A particle in a convex pentagon

The vertices are A(0, 0), B(10, 0), C(9, 3), D(4, 3) and E(0, 2). Bound the lowest eigenvalue λ of the continuum −∇² with hard walls.

Bounds are rounded outwards (lower ones down, upper ones up), and mean energies are rounded up. Gaps and errors come from the printed bounds.

Each side has a linear function d that vanishes on it, and a point's distance from it is d/|∇d|.

side | function | length | value at (6, 3/2) | length/distance
AB | d₁ = y | 10 | 3/2 | 20/3
BC | d₂ = 30 − 3x − y | √10 | 21/2 | 20/21
CD | d₃ = 3 − y | 5 | 3/2 | 10/3
DE | d₄ = x + 8 − 4y | √17 | 8 | 17/8
EA | d₅ = x | 2 | 6 | 1/3

The area is S = 26.5, the perimeter P = 24.285, and the last column adds up to Q = 13.411. As d₁ + d₃ = 3, the inradius is R ≤ 3/(1 + 1) ≤ 1.500. With j = 2.4048255… the first zero of J₀, the classical inequalities for convex regions give:

name | inequality | bound
Hersch | λ ≥ (π/2R)² | 1.096
Makai | λ ≥ (πP/4S)² | 0.5180
Faber–Krahn | λ ≥ πj²/S | 0.6856
Pólya–Szegő | λ ≤ j²Q/2S | 1.464
Pólya | λ ≤ (πP/2S)² | 2.073

Next, |∇ψ|² = (∂yψ)² + (∂xψ)². The longest chords in these directions are 3×(0, 1) (between D and (4, 0)) and 10×(1, 0) (between B and A). On a chord t×v, the squared derivative along v costs at least π²/t², so λ ≥ π²(1/9 + 1/100) ≥ 1.195.

Barta's bound is the infimum of −∇²φ/φ for a positive φ. With φ = d₁ d₂^0.7 d₃^0.8 d₄^0.2 d₅^0.9 that ratio is

2.1/d₂² + 0.16/d₃² + 2.72/d₄² + 0.09/d₅² + 1.4/(d₁d₂) + 1.6/(d₁d₃) + 1.6/(d₁d₄) − 1.12/(d₂d₃) − 0.28/(d₂d₄) + 3.78/(d₂d₅) − 1.28/(d₃d₄) − 0.36/(d₄d₅).

Exact Bernstein coefficients on 22 triangles show it to be at least 0.928. At (5.7, 1.6), where d = (1.6, 11.3, 1.4, 7.3, 5.7), it is 0.9312. This bound is below Hersch's.

Crouzeix–Raviart elements prove λ₂ ≥ 1.69, so Temple's bound is mean − variance/(1.69 − mean). The trial states are d₁d₂d₃d₄d₅ times a polynomial. The mean energy and variance below belong to the polynomial that is best for Temple, and Rayleigh's upper bound has its own.

degree | terms | mean | variance | Temple | Rayleigh | gap/Rayleigh | time
0 | 1 | 1.702 | 2.99 | no bound | 1.702 | – | 7 ms
1 | 3 | 1.356 | 0.642 | no bound | 1.338 | – | 9 ms
2 | 6 | 1.333 | 0.504 | no bound | 1.294 | – | 10 ms
4 | 15 | 1.419 | 0.18428 | 0.739 | 1.274 | 42% | 20 ms
6 | 28 | 1.445 | 0.1095 | 0.998 | 1.268 | 21% | 30 ms
8 | 45 | 1.452 | 0.0821 | 1.107 | 1.2655 | 13% | 50 ms

Lehmann–Goerisch with 536 quintic finite-element functions gives 1.263394 ≤ λ ≤ 1.263395. Measured from the latter, Temple's error at degree 8 is about 74 times Rayleigh's. At D, with 166.0°, ψ grows as r^1.08, but these polynomials as r².